Is there a bond in the 7gπ state of NH⁷⁺?

An electron in ℝ³ has H = −½Δ − 7/r_A − 1/r_B in atomic units, with A and B fixed R apart. In ξ = (r_A+r_B)/R and η = (r_B−r_A)/R, the level that becomes 7g in the united atom, 7gπ, has axial angular momentum m = 1, 2 nodes in ξ and 3 nodes in η. With its energy E(R), does W = E + 7/R have a well, or dip under its limit at infinite R?

Bounds are rounded outwards (lower ones down, upper ones up), with distances after "good to" rounded up. The percentage and the limit on t come from the printed numbers, and are rounded down.

4pπ, 5dπ, 6fπ and 7gπ never cross, so at large R they end at −49/32 (n = 4 on A), −49/50 (n = 5 on A), −49/72 (n = 6 on A) and −1/2 (n = 7 on A), 7gπ with parabolic numbers n₁ = 2, n₂ = 3. There W ≈ −1/2 + 6/R − 3/(2R²) + 21/R³ (uncertified), which repels at long range through the charges 1 and 6 of the fragments.

With E = −2p²/R², 2r_Ar_B(H−E) is the sum of X = −∂(ξ²−1)∂ + 1/(ξ²−1) + p²(ξ²−1) − 8Rξ on ξ > 1 and Y = −∂(1−η²)∂ + 1/(1−η²) + p²(1−η²) − 6Rη on |η| < 1. X's third eigenvalue α and Y's fourth β grow with p and cancel at the level, so 7gπ lies above a trial energy exactly when α + β > 0 there. On Laguerre and Legendre series, X and Y are diagonal plus a sum of squares. Dropping the squares beyond a cut gives exact floors under α and β, and zeroing the coefficients beyond it gives ceilings. At R = 25, cuts at N Laguerre and L Legendre terms give:
N | L | W ≥ | W ≤ | above −1/2?
4 | 9 | −0.841 | −0.124 | undecided
4 | 11 | −0.509 | −0.188 | undecided
4 | 13 | −0.333 | −0.232 | yes
4 | 15 | −0.289 | −0.254 | yes
4 | 17 | −0.267 | −0.259 | yes
5 | 19 | −0.262 | −0.260 | yes

By the virial theorem the product RE falls as R grows, with slope −⟨−½Δ⟩. So a floor under E at R keeps W ≥ −1/2 inwards as far as (RE + 7)/(−1/2). From R = 80:
E(80) ≥ −0.513, so RW ≥ 80×(−0.513) + 7 = −34.04, good to 69.
E(69) ≥ −0.515, so RW ≥ 69×(−0.515) + 7 = −28.535, good to 58.
E(58) ≥ −0.518, so RW ≥ 58×(−0.518) + 7 = −23.044, good to 47.
E(47) ≥ −0.522, so RW ≥ 47×(−0.522) + 7 = −17.534, good to 36.
E(36) ≥ −0.529, so RW ≥ 36×(−0.529) + 7 = −12.044, good to 25.
E(25) ≥ −0.542, so RW ≥ 25×(−0.542) + 7 = −6.55, good to 14.
E(14) ≥ −0.572, so RW ≥ 14×(−0.572) + 7 = −1.008, good to 3.
E(3) ≥ −0.673, so RW ≥ 3×(−0.673) + 7 = 4.981, which isn't negative.
These 8 steps (0.1 s) prove W ≥ −1/2 for all R ≤ 80. They exclude neither a well above −1/2 nor one beyond 80. The 6/R alone would allow steps of 6/(1/2) ≈ 12; the first is 11, and the shortest but the last 11.

At R = 25, E ≤ −0.5410 lies at least 0.041 under −1/2, which is at least 14.6% of the repulsion 7/25. Multiplying both charges by t and dividing R by t multiplies E by t² and the repulsion by t³, so 7gπ would dip under its limit for t < 0.146.